Two-sided bounds on the π ionization energies of 2H-1,2,3-triazole

2H-1,2,3-Triazole, C₂H₃N₃, is the planar ring N–NH–N–CH–CH, numbered 1 to 5 in that order. The ring atoms lie on a circle in the yz plane, with z pointing from its centre to N2 and numbers increasing from +z towards +y, and outside bonds are radial. Its bonds, and their symmetric copies, are N1–N2 = 1.32, N3–C4 = 1.32, C4–C5 = 1.43, N–H = 1.01 and C–H = 1.09 Å. Ĥ is the Coulomb Hamiltonian of 6 π electrons (30 more are frozen) in 5 orbitals: π₁² π₂² π₃² of Hartree–Fock (RHF) in cc-pVDZ, and the 2 virtual π combinations closest to the STO-3G space. Its rounded integrals define a finite-basis problem, not the continuum one. Energies are in eV, with totals counted from E(RHF) = −240.788 Eh. The Fock levels are π₁ −17.59 (44% on N2), π₂ −10.69 (38% each on N1 and N3), π₃ −10.33 (35% on N2), π₄ 6.30 (30% each on N1 and N3) and π₅ 8.84 (38% each on C4 and C5). Percentages are uncertified weights of orbitals on atoms and, below, of vectors in excitations i → a of the RHF determinant (only the largest are listed).

ψ is the lowest of 28 ¹A₁ states (in C₂v). Bound the vertical ionization energies I₁ ≤ I₂ ≤ …, counted within each symmetry, to ²B₁ and ²A₂ states of C₂H₃N₃⁺ in the same orbitals, with trial spaces of up to n + 1 holes and n particles (1h, 2h1p, …) and sharp floors under higher levels. Bounds are rounded outwards. Widths are taken from the printed bounds; other table entries, intermediate steps and diagnostics use unrounded values.

As exceptions, the intervals for I + ε and comparisons between bounds come from the printed numbers. In the tables, the Ritz value θ₁ is an upper bound, and so is rounded up.

A converged Temple bound fixes ψ's energy at −1.5456. Counted from there, Ritz values θ_j are upper bounds on I_j. Let W be the Gram matrix of their residuals, with W₁₁ = σ₁². Let β_m be level m + 1, rounded down after an untimed diagonalization and proved by a Cholesky factorization, so that I_(m+1) ≥ β_m. If θ_m < β_m, the eigenvalues of the m×m matrix θ_j δ_jk − W_jk/√((β_m − θ_j)(β_m − θ_k)) are lower bounds on I₁ to I_m (Lehmann; Temple for m = 1).

²B₁ has 39 states, beginning with 90% π₃ hole, 57% π₁ hole, 42% π₂² → π₄ and 57% π₂ π₃ → π₅, and β₁ = 14.93, β₂ = 18.61 and β₃ = 20.07. The bare π₃ hole has θ = 10.326 + 1.546, and 32% of its variance is from 2h1p terms; its largest part is 21% π₂² π₃ → π₄². At 2h1p, θ₁ = 11.178, θ₂ = 16.280, W₁₁ = 26.66, W₂₂ = 24.36 and |W₁₂| = 2.435. Temple gives I₁ ≥ 11.178 − 26.66/(14.93 − 11.178) ≈ 4.07. For m = 2 the diagonal is 11.178 − 26.66/7.432 = 7.59 and 16.280 − 24.36/2.330 = 5.83, and the coupling 2.435/√(7.432×2.330) = 0.585, so I₁ ≥ 5.64 and I₂ ≥ 7.76.
space | size | ms | θ₁ | σ₁ | I₁ ≥ (m = 1) | I₁ ≥ (m = 2) | I₁ ≥ (m = 3) | I₂ without β₁
1h | 2 | 0.6 | 11.88 | 6.01 | 0.04 | – | – | ≤ 19.14
2h1p | 11 | 0.5 | 11.18 | 5.16 | 4.07 | 5.64 | −143 | [8.13, 16.29]
3h2p | 28 | 0.6 | 10.10 | 1.56 | 9.59 | 9.79 | 6.49 | [13.85, 15.06]
4h3p | 37 | 0.6 | 10.053 | 0.903 | 9.885 | 9.956 | 9.969 | [14.71, 14.97]
At 4h3p, m = 3 is 2.0 times as tight as Temple. At 2h1p, m = 3 is 22 times looser than Temple.

²A₂ has 36 states, beginning with 89% π₂ hole, 76% π₂ π₃ → π₄, 35% π₂ π₃ → π₄ and 55% π₃² → π₅, and β₁ = 17.61, β₂ = 19.39 and β₃ = 21.60. The bare π₂ hole has θ = 10.691 + 1.546, and 38% of its variance is from 2h1p terms; its largest part is 24% π₁ π₂ → π₄. At 2h1p, Temple gives I₁ ≥ 11.406 − 4.605²/(17.61 − 11.406) ≈ 7.98.
space | size | ms | θ₁ | σ₁ | I₁ ≥ (m = 1) | I₁ ≥ (m = 2) | I₁ ≥ (m = 3)
1h | 1 | 0.3 | 12.24 | 5.58 | 6.44 | – | –
2h1p | 10 | 0.8 | 11.41 | 4.61 | 7.98 | −43.77 | –
3h2p | 26 | 0.7 | 10.60 | 1.53 | 10.26 | 9.62 | 10.30
4h3p | 35 | 1 | 10.541 | 0.698 | 10.471 | 10.482 | 10.495
At 4h3p, m = 3 is 1.5 times as tight as Temple. At 2h1p, m = 2 is 16 times looser than Temple.

The best bounds, including those from β, compare with Koopmans' theorem (ε is the Fock level, as rounded) as follows, for the distinct tabulated levels enclosed to within 2 eV:
state | largest part | I | width/I | Koopmans' −ε | I + ε
1 ²B₁ | 90% π₃ hole | [9.969, 10.053] | 0.84% | 10.33 | [−0.361, −0.277]
1 ²A₂ | 89% π₂ hole | [10.495, 10.541] | 0.44% | 10.69 | [−0.195, −0.149]
2 ²B₁ | 57% π₁ hole | [14.93, 14.97] | 0.27% | 17.59 | [−2.66, −2.62]